A sum of squares for a compass model on an infinite decorated chain of three sites per cell

Each site has a spin ½ with Pauli matrices X, Y, Z, and a string is a product of these. H is the sum of h over all shifts of the site numbers by multiples of 3. Enclose the ground-state energy per cell, e₀, for
  (a) h = −3Z₁Z₃ − 3Y₁Y₄ − 3X₂X₃ − 2X₂X₄ − 2Y₂Y₆
  (b) h = 2Y₁Y₃ + 2X₁X₄ + 3X₂X₃ + 3Z₂Z₄ + 3X₂X₆
  (c) h = −Y₁Y₃ − X₁X₄ − X₂X₃ − Z₂Z₄ − X₂X₆

Bounds are rounded outwards (lower ones down, upper ones up). Unless stated otherwise, percentages come from the rounded numbers as printed.

(a) Giving each term its own lowest eigenvalue, e₀ ≥ −13. The aim is to write the energy as a constant plus squares A†A, whose means cannot be negative. H is unchanged by shifts. Average the ground state over them, and write ≃ between operators that then have equal means. In A†A, two strings with real coefficients leave a cross term only if they commute, and a relative factor i reverses that. Take
  A₁ = 10 − 4Y₁Y₄ − 5X₂X₄ − 3Z₄Z₆ − 5Y₄Y₇
    A₁² = 175 − 80Y₁Y₄ − 100X₂X₄ − 60Z₄Z₆ − 100Y₄Y₇ + 40Y₁Y₇ ≃ 175 − 180Y₁Y₄ − 100X₂X₄ − 60Z₁Z₃ + 40Y₁Y₇
  A₂ = 2 − X₅X₇ − 2Y₁Y₇
    A₂² = 9 − 4X₅X₇ − 8Y₁Y₇ ≃ 9 − 4X₂X₄ − 8Y₁Y₇
  A₃ = 2Y₂ − 4Y₆ + 2iZ₄X₆ − 3iX₅Z₆
    A₃†A₃ = 33 − 16Y₂Y₆ − 16Z₄Z₆ − 24X₅X₆ ≃ 33 − 16Y₂Y₆ − 16Z₁Z₃ − 24X₂X₃
Let W = 2A₁² + 10A₂² + 15A₃†A₃, and compare it with the energy term by term:
operator | coefficient in W | in 120h
Z₁Z₃ | 2·(−60) + 15·(−16) = −360 | −360
Y₁Y₄ | 2·(−180) = −360 | −360
X₂X₃ | 15·(−24) = −360 | −360
X₂X₄ | 2·(−100) + 10·(−4) = −240 | −240
Y₂Y₆ | 15·(−16) = −240 | −240
Y₁Y₇ | 2·40 + 10·(−8) = 0 | 0
1 | 2·175 + 10·9 + 15·33 = 935 | 0
So 120h ≃ W − 935. As ⟨W⟩ ≥ 0, e₀ ≥ −187/24 ≥ −7.7917.

For an upper bound, take the state (unnormalized, with Z = 1 on ↑), repeated every three sites:
  3|↑↑↑⟩ + 2|↑↑↓⟩ + 3|↑↓↑⟩ + 2|↑↓↓⟩ + (1 + 2i)|↓↑↑⟩ + (1 + 3i)|↓↑↓⟩ + (1 + 2i)|↓↓↑⟩ + (1 + 3i)|↓↓↓⟩ on sites 1, 2 and 3, with ⟨X₁⟩ = ⟨Z₁Z₃⟩ = 5/14, ⟨Y₁⟩ = 6/7, ⟨X₂⟩ = 1, ⟨Y₂⟩ = 0, ⟨Y₃⟩ = 1/14, ⟨X₂X₃⟩ = 13/14
A term's mean is the product of its parts' means in the blocks. This gives ⟨h⟩ = −3·(5/14) − 3·(6/7)·(6/7) − 3·(13/14) − 2·(5/14) = −332/49 ≤ −6.7755.

Hence −7.7917 ≤ e₀ ≤ −6.7755, a gap of 15% of the trial energy's depth below the spectrum's mean (at 0). A ring of 12 sites gives −7.227 (uncertified). Of the unrounded lower bound's slack in that ring, in shares rounded to add up, the squares in turn hold 27%, 23%, 50%.

(b) Term by term, e₀ ≥ −13. Average as before. Take
  A₁ = 3 + 3X₂X₃ + Z₂Z₄
    A₁² = 19 + 18X₂X₃ + 6Z₂Z₄
  A₂ = 6 + 2Z₂Z₄ + 3X₂X₆ + 2Y₄Y₆ + 2X₄X₇
    A₂² = 57 + 24Z₂Z₄ + 36X₂X₆ + 24Y₄Y₆ + 24X₄X₇ + 12X₂X₄X₆X₇ ≃ 57 + 24Z₂Z₄ + 36X₂X₆ + 24Y₁Y₃ + 24X₁X₄ + 12X₂X₄X₆X₇
Let W = 2A₁² + A₂²:
operator | in W | in 12h
Y₁Y₃ | 24 | 24
X₁X₄ | 24 | 24
X₂X₃ | 2·18 = 36 | 36
Z₂Z₄ | 2·6 + 24 = 36 | 36
X₂X₆ | 36 | 36
X₂X₄X₆X₇ | 12 | 0
1 | 2·19 + 57 = 95 | 0
So 12h ≃ W − 95 − 12X₂X₄X₆X₇. As ⟨W⟩ ≥ 0 and no string's mean exceeds 1 in size, e₀ ≥ (−95 − 12)/12 = −107/12 ≥ −8.9167.

For an upper bound, take these blocks side by side, repeated every six sites:
  4|↑↑↑⟩ + 3|↑↑↓⟩ + 4|↑↓↑⟩ + 5|↑↓↓⟩ − 5|↓↑↑⟩ − 4|↓↑↓⟩ − 3|↓↓↑⟩ − 4|↓↓↓⟩ on sites 2, 4 and 6, with ⟨X₂⟩ = −32/33, ⟨X₄⟩ = 31/33, ⟨X₆⟩ = 32/33, ⟨X₂X₆⟩ = −31/33, ⟨Z₂Z₄⟩ = ⟨Y₄Y₆⟩ = −8/33
  3|↑↑↑⟩ + 4|↑↑↓⟩ − 5|↑↓↑⟩ − 4|↑↓↓⟩ − 4|↓↑↑⟩ − 5|↓↑↓⟩ + 4|↓↓↑⟩ + 3|↓↓↓⟩ on sites 5, 7 and 9, with ⟨X₅⟩ = −32/33, ⟨X₇⟩ = ⟨X₅X₉⟩ = −31/33, ⟨X₉⟩ = 32/33, ⟨Z₅Z₇⟩ = ⟨Y₇Y₉⟩ = −8/33
The terms of h and of its shift by 3 give e₀ ≤ [2·(−8/33) + 2·(−31/33)·(31/33) + 3·(−32/33)·(32/33) + 3·(−8/33) + 3·(−31/33) + 2·(−8/33) + 2·(31/33)·(−31/33) + 3·(−32/33)·(32/33) + 3·(−8/33) + 3·(−31/33)]/2 = −853/99 ≤ −8.6161.

Hence −8.9167 ≤ e₀ ≤ −8.6161, a gap of 3.5% of the trial energy's depth below the spectrum's mean (at 0). A ring of 12 sites gives −8.645. The squares hold 23%, 53%, and the leftover terms 24%.

(c) Term by term, e₀ ≥ −5. Average as before. Take
  A₁ = 3 − 10Y₄Y₆ − 9iX₂Y₄Z₆ + 3iZ₂X₄Y₆ + iY₅X₆Z₇
    A₁†A₁ = 200 − 60Y₄Y₆ − 180X₂X₆ − 60Z₂Z₄ − 20Y₄Y₅Z₆Z₇ ≃ 200 − 60Y₁Y₃ − 180X₂X₆ − 60Z₂Z₄ − 20Y₁Y₂Z₃Z₄
  A₂ = 10 − 5X₁X₄ − 3Z₂Z₄ − 3Y₄Y₆ − 4X₄X₇
    A₂² = 159 − 100X₁X₄ − 60Z₂Z₄ − 60Y₄Y₆ − 80X₄X₇ + 40X₁X₇ ≃ 159 − 180X₁X₄ − 60Z₂Z₄ − 60Y₁Y₃ + 40X₁X₇
  A₃ = 1 − X₁X₇
    A₃² = 2 − 2X₁X₇
  A₄ = 3 − 3X₂X₃ − Z₂Z₄ + iY₁X₂Z₃
    A₄†A₄ = 20 − 18X₂X₃ − 6Z₂Z₄ − 6Y₁Y₃ + 2Y₁Y₂Z₃Z₄
Let W = A₁†A₁ + A₂² + 20A₃² + 10A₄†A₄:
operator | in W | in 180h
Y₁Y₃ | −60 − 60 + 10·(−6) = −180 | −180
X₁X₄ | −180 | −180
X₂X₃ | 10·(−18) = −180 | −180
Z₂Z₄ | −60 − 60 + 10·(−6) = −180 | −180
X₂X₆ | −180 | −180
Y₁Y₂Z₃Z₄ | −20 + 10·2 = 0 | 0
X₁X₇ | 40 + 20·(−2) = 0 | 0
1 | 200 + 159 + 20·2 + 10·20 = 599 | 0
So 180h ≃ W − 599. Thus e₀ ≥ −599/180 ≥ −3.3278.

For an upper bound, take the state, repeated every three sites:
  5|↑↑↑⟩ − 4|↑↑↓⟩ + 3|↑↓↑⟩ − 4|↑↓↓⟩ − 4|↓↑↑⟩ + 3|↓↑↓⟩ − 4|↓↓↑⟩ + 5|↓↓↓⟩ on sites 2, 4 and 6, with ⟨X₂⟩ = ⟨X₆⟩ = −32/33, ⟨X₄⟩ = ⟨X₂X₆⟩ = 31/33, ⟨Z₂Z₄⟩ = ⟨Y₄Y₆⟩ = 8/33
This gives ⟨h⟩ = −8/33 − (31/33)·(31/33) − (−32/33)·(−32/33) − 8/33 − 31/33 = −3536/1089 ≤ −3.2470.

Hence −3.3278 ≤ e₀ ≤ −3.2470, a gap of 2.5% of the trial energy's depth below the spectrum's mean (at 0). A ring of 12 sites gives −3.250. The squares hold 9%, 42%, 36%, 13%.